Bounds from concavity in the Hubbard model with exchange on a chain with triangles, four-rings and four sites per cell at n = 1

Spin-½ electrons move on an infinite one-dimensional lattice with sites A, B, C and D in each cell. Each cell's bonds, with the far end's cell offset in brackets, are of five types:
  α: A–B
  β: A–C, A–C(1)
  γ: B–D, B–D(1)
  δ: C–D
  ζ: B–B(1)
Coordination numbers are 3 for A, C and D, and 5 for B.

  H = Σ_bonds [−t T_ij + J S_i·S_j] + Σ_sites U d_i,

with T_ij = Σ_σ (c†_iσ c_jσ + h.c.), n_i = n_i↑ + n_i↓, d_i = n_i↑ n_i↓ and S_i the spin at i. Here t = 1, J = 0.5 and U = 3. There is n = 1 electron per site, and e is the ground-state energy per site. What do energy bounds at other values of U prove about w = ⟨∂H/∂U⟩ per site, in any ground state at U = 3?

Bounds on e and w are rounded outwards (lower ones down, upper ones up). Gaps come from the printed numbers.

Here w = 0.25⟨d_i on A⟩ + 0.25⟨d_i on B⟩ + 0.25⟨d_i on C⟩ + 0.25⟨d_i on D⟩, averaged over equivalent terms. The ground state at U = 3 is a trial state at any other U, so e(U) ≤ e(3) + (U − 3)w. A lower bound at a larger U therefore limits w from below, and one at a smaller U from above.

Lower bounds come from Anderson's argument. In a symmetry-averaged state equivalent terms have equal means, so one cell of H − μ Σ n_i has the same mean as any cluster operator h with the same total coefficient for each type of term. That mean is at least the lowest level of h over all particle numbers, or the sum of these if several clusters share h. The coefficients are optimized on the sites A0 B0 C0 D0 (I) and B0 B1 C1 D1 (II), and then on B0 A1 B1 C1 D1 B2 C2 D2, there with T_ij and S_i·S_j allowed on further pairs, in 5 s a point. Sites are named by position, so B1 is site B of cell 1. Upper bounds are from matrix-product states of bond dimension up to 56. The gap between the two is given relative to the energy that the upper bound gains over uncorrelated sites, filled at random so as to minimize just the on-site terms. These have energy 0.

At U = 3, with sites numbered from 1 as listed, the coefficients on four sites, at μ = 2.2, round to
  h on I = −T_12 − 2 T_13 − 0.48 T_24 − 0.96 T_34 + 0.5 S_1·S_2 + S_1·S_3 − 0.5 S_2·S_4 + 0.54 S_3·S_4 + 3 d_1 − 0.2 d_2 + 3 d_3 + 0.67 d_4 − 2.2 n_1 + 0.2 n_2 − 2.2 n_3 − 0.57 n_4.
  h on II = −1.52(T_14 + T_24)/2 − 0.04 T_34 − T_12 + 1.5(S_1·S_4 + S_2·S_4)/2 − 0.04 S_3·S_4 + 0.5 S_1·S_2 + 3.2(d_1 + d_2)/2 + 2.33 d_4 − 2.4(n_1 + n_2)/2 − 1.63 n_4.
With 0, 1, 2, … electrons the lowest levels are about 0.00, −4.45, −8.32, −8.947, −8.945, −8.944, −8.913, −6.23, −3.07 on I; 0.00, −3.03, −5.98, −6.050, −6.046, −6.038, −5.50, −3.93, −2.53 on II. The proved minima give e ≥ [−8.9472 − 6.0503 + 2.2 × 4]/4 ≥ −1.550. A separate certificate, not shown, has less rounded coefficients, and its own minima over all particle numbers give −1.548.

At U = 6, the coefficients on four sites, at μ = 3.45, round to
  h on I = −T_12 − 2 T_13 − 0.3 T_24 − 0.79 T_34 + 0.5 S_1·S_2 + S_1·S_3 − 0.53 S_2·S_4 + 0.63 S_3·S_4 + 6 d_1 − 0.24 d_2 + 6 d_3 + 0.55 d_4 − 3.45 n_1 + 0.16 n_2 − 3.44 n_3 − 0.54 n_4.
  h on II = −1.7(T_14 + T_24)/2 − 0.21 T_34 − T_12 + 1.53(S_1·S_4 + S_2·S_4)/2 − 0.13 S_3·S_4 + 0.5 S_1·S_2 + 6.24(d_1 + d_2)/2 + 5.45 d_4 − 3.61(n_1 + n_2)/2 − 0.01 n_3 − 2.91 n_4.
The levels are about 0.00, −5.60, −9.91, −10.519, −10.520, −10.511, −10.44, −6.97, −2.23 on I; 0.00, −4.07, −7.66, −8.130, −8.129, −8.123, −7.05, −4.45, −1.37 on II. The proved minima give e ≥ [−10.5199 − 8.1303 + 3.45 × 4]/4 ≥ −1.213. A separate certificate with less rounded coefficients gives −1.211.

The table's other lower bounds, including all those on 8 sites, come from separate certificates that are not shown. Unless stated otherwise, what follows uses the better lower bound in each row.
U | lower bound, 4 sites | lower bound, 8 sites | upper bound | gap
0 | −2.111 | −1.758 | – | –
0.75 | −1.931 | −1.587 | – | –
1.5 | −1.787 | −1.436 | −1.270 | 13%
2.25 | −1.660 | −1.305 | – | –
3 | −1.548 | −1.191 | −1.031 | 16%
4.5 | −1.359 | −1.012 | – | –
6 | −1.211 | −0.882 | −0.779 | 13%
9 | −1.001 | −0.715 | – | –
12 | −0.865 | −0.618 | – | –

The chords from U = 3 are:
  to 0: w ≤ (−1.031 + 1.758)/3 ≤ 0.243
  to 0.75: w ≤ (−1.031 + 1.587)/2.25 ≤ 0.248
  to 1.5: w ≤ (−1.031 + 1.436)/1.5 ≤ 0.270
  to 2.25: w ≤ (−1.031 + 1.305)/0.75 ≤ 0.366
  to 4.5: w ≥ (−1.012 + 1.031)/1.5 ≥ 0.012
  to 6: w ≥ (−0.882 + 1.031)/3 ≥ 0.049
  to 9: w ≥ (−0.715 + 1.031)/6 ≥ 0.052
  to 12: w ≥ (−0.618 + 1.031)/9 ≥ 0.045
So 0.052 ≤ w ≤ 0.243, from U = 9 and 0. The trial state has 0.122 (uncertified). With four sites the range is 0.018 to 0.360. The short chord to 4.5 is not the best, and over so small a step the gap 0.16 amounts to 0.11 in w.

At U = 1.5 the best chords go to 6 and 0: w ≥ (−0.882 + 1.270)/4.5 ≥ 0.086 and w ≤ (−1.270 + 1.758)/1.5 ≤ 0.326, against 0.199 in the trial state.
At U = 6 the best chords go to 12 and 3: w ≥ (−0.618 + 0.779)/6 ≥ 0.026 and w ≤ (−0.779 + 1.191)/3 ≤ 0.138, against 0.057 in the trial state.
These two ranges overlap, so they do not prove that w changes at all. Concavity also fills in the table: e(3.75) is at least the average of −1.191 and −1.012, so at least −1.102, and at most −1.031 + 0.75 × (0.243) ≤ −0.848.